An SU(N) antiferromagnet on a sawtooth ring of three triangles

Each site has one of N colours A, B, …, and Pᵢⱼ swaps two sites. Enclose the lowest eigenvalue E₀ of
  (a) H = P₁₂ + 3P₁₃ + 3P₁₅ + P₁₆ + P₂₃ + P₃₄ + 3P₃₅ + P₄₅ + P₅₆, with N = 3
  (b) H = P₁₂ + 4P₁₃ + 4P₁₅ + P₁₆ + P₂₃ + P₃₄ + 4P₃₅ + P₄₅ + P₅₆, with N = 4
  (c) H = P₁₂ + P₁₃ + P₁₅ + P₁₆ + P₂₃ + P₃₄ + P₃₅ + P₄₅ + P₅₆, with N = 3
  (d) H = 2P₁₂ + P₁₃ + P₁₅ + 2P₁₆ + 4P₂₃ + P₃₄ + P₃₅ + P₄₅ + 4P₅₆, with N = 4

Bounds are rounded outwards (lower ones down, upper ones up). Percentages come from the rounded numbers as printed.

(a) Each swap is ±1, so E₀ ≥ −15. A group of sites is classified by Young diagrams of at most N rows, written by their row lengths. The sum of the swaps of a new site with the group equals the content of the new box, its column minus its row (Jucys and Murphy). Too few colours forbid the lowest contents. The swaps of two new sites with a group add up to their two contents minus their own swap, which must be 1 if their boxes share a row and −1 if they share a column. Split H into the left sides of
  (1/2)(P₁₃ + P₁₆ + P₃₅ + P₅₆) ≥ −1: adding 1 and 5 to {3, 6} gives at least 1 − 2 − 1 from (1, 1), −1 + 0 − 1 from (2)
  P₁₂ + P₁₃ + P₁₅ ≥ −2: site 1's box has content at least 1 − N = −2
  (1/2)(P₁₃ + P₁₅ + P₁₆) ≥ −1: site 1's box has content at least −2
  P₁₃ + P₂₃ + P₃₄ + P₃₅ ≥ −2: site 3's box has content at least −2
  P₁₅ + P₃₅ + P₄₅ ≥ −2: site 5's box has content at least −2
  (1/2)(P₁₅ + P₃₅ + P₅₆) ≥ −1: site 5's box has content at least −2
The shared terms add up: 1/2 + 1 + 1/2 + 1 = 3 for P₁₃; 1/2 + 1/2 = 1 for P₁₆, P₅₆; 1/2 + 1 + 1 + 1/2 = 3 for P₃₅; 1 + 1/2 + 1 + 1/2 = 3 for P₁₅. So E₀ ≥ −9.

For an upper bound, take the antisymmetric states of colours ABC on sites 1, 3 and 5; AB on sites 2 and 6; C on site 4. A swap is −1 within a group, and between groups its mean is the chance that the two colours agree. So ⟨H⟩ = 1/3 + 3·(−1) + 3·(−1) + 1/3 + 1/3 + 1/3 + 3·(−1) + 1/3 + 1/3 = −7.

Hence −9 ≤ E₀ ≤ −7, a gap of 17% of the trial energy's depth below the spectrum's mean (at 5). Numerically (uncertified) E₀ ≈ −8.0000, so the lower bound has 50% of the slack.

(b) Each swap is ±1, so E₀ ≥ −18. Split H into the left sides of
  P₁₂ + P₁₃ + P₁₅ + P₁₆ ≥ −3: site 1's box has content at least −3
  P₁₃ + P₂₃ + P₃₄ + P₃₅ ≥ −3: site 3's box has content at least −3
  P₁₅ + P₃₅ + P₄₅ + P₅₆ ≥ −3: site 5's box has content at least −3
  2P₁₃ + 2P₁₅ + 2P₃₅ ≥ −6
Here 2 + 1 + 1 = 4 for P₁₃, P₁₅, P₃₅. So E₀ ≥ −15.

For an upper bound, take the antisymmetric states of colours ABCD on sites 1, 2, 3 and 5; A on site 4; A on site 6. So ⟨H⟩ = −1 + 4·(−1) + 4·(−1) + 1/4 − 1 + 1/4 + 4·(−1) + 1/4 + 1/4 = −13.

Hence −15 ≤ E₀ ≤ −13, a gap of 11% of the trial energy's depth below the spectrum's mean (at 9/2). Numerically E₀ ≈ −14.1655, so the upper bound has 58% of the slack.

(c) Each swap is ±1, so E₀ ≥ −9. Split H into the left sides of
  P₁₂ + P₁₃ + P₁₆ ≥ −2: site 1's box has content at least −2
  P₂₃ + P₃₄ + P₃₅ ≥ −2: site 3's box has content at least −2
  P₁₅ + P₄₅ + P₅₆ ≥ −2: site 5's box has content at least −2
So E₀ ≥ −6.

For an upper bound, take the antisymmetric states of colours ABC on sites 1, 5 and 6; ABC on sites 2, 3 and 4. So ⟨H⟩ = 1/3 + 1/3 − 1 − 1 − 1 − 1 + 1/3 + 1/3 − 1 = −11/3 ≤ −3.6666.

Hence −6 ≤ E₀ ≤ −3.6666, a gap of 35% of the trial energy's depth below the spectrum's mean (at 3). Numerically E₀ ≈ −5.0000, so the upper bound has 57% of the slack.

(d) Each swap is ±1, so E₀ ≥ −17. Split H into the left sides of
  (1/2)(P₁₂ + P₁₃ + P₁₅ + P₁₆) ≥ −3/2: site 1's box has content at least −3
  (1/2)(P₁₃ + P₂₃ + P₃₄ + P₃₅) ≥ −3/2: site 3's box has content at least −3
  (1/2)(P₁₅ + P₃₅ + P₄₅ + P₅₆) ≥ −3/2: site 5's box has content at least −3
  (3/2)P₁₂ + (3/2)P₁₆ + (7/2)P₂₃ + (1/2)P₃₄ + (1/2)P₄₅ + (7/2)P₅₆ ≥ −11
Here 3/2 + 1/2 = 2 for P₁₂, P₁₆; 7/2 + 1/2 = 4 for P₂₃, P₅₆; 1/2 + 1/2 = 1 for P₃₄, P₄₅, P₁₃, P₁₅, P₃₅. So E₀ ≥ −31/2 = −15.5.

For an upper bound, take the antisymmetric states of colours BCD on sites 1, 2 and 3; ACD on sites 4, 5 and 6. So ⟨H⟩ = 2·(−1) − 1 + 2/9 + 2·(2/9) + 4·(−1) + 2/9 + 2/9 − 1 + 4·(−1) = −98/9 ≤ −10.8888.

Hence −15.5 ≤ E₀ ≤ −10.8888, a gap of 30% of the trial energy's depth below the spectrum's mean (at 17/4). Numerically E₀ ≈ −12.7990, so the lower bound has 59% of the slack.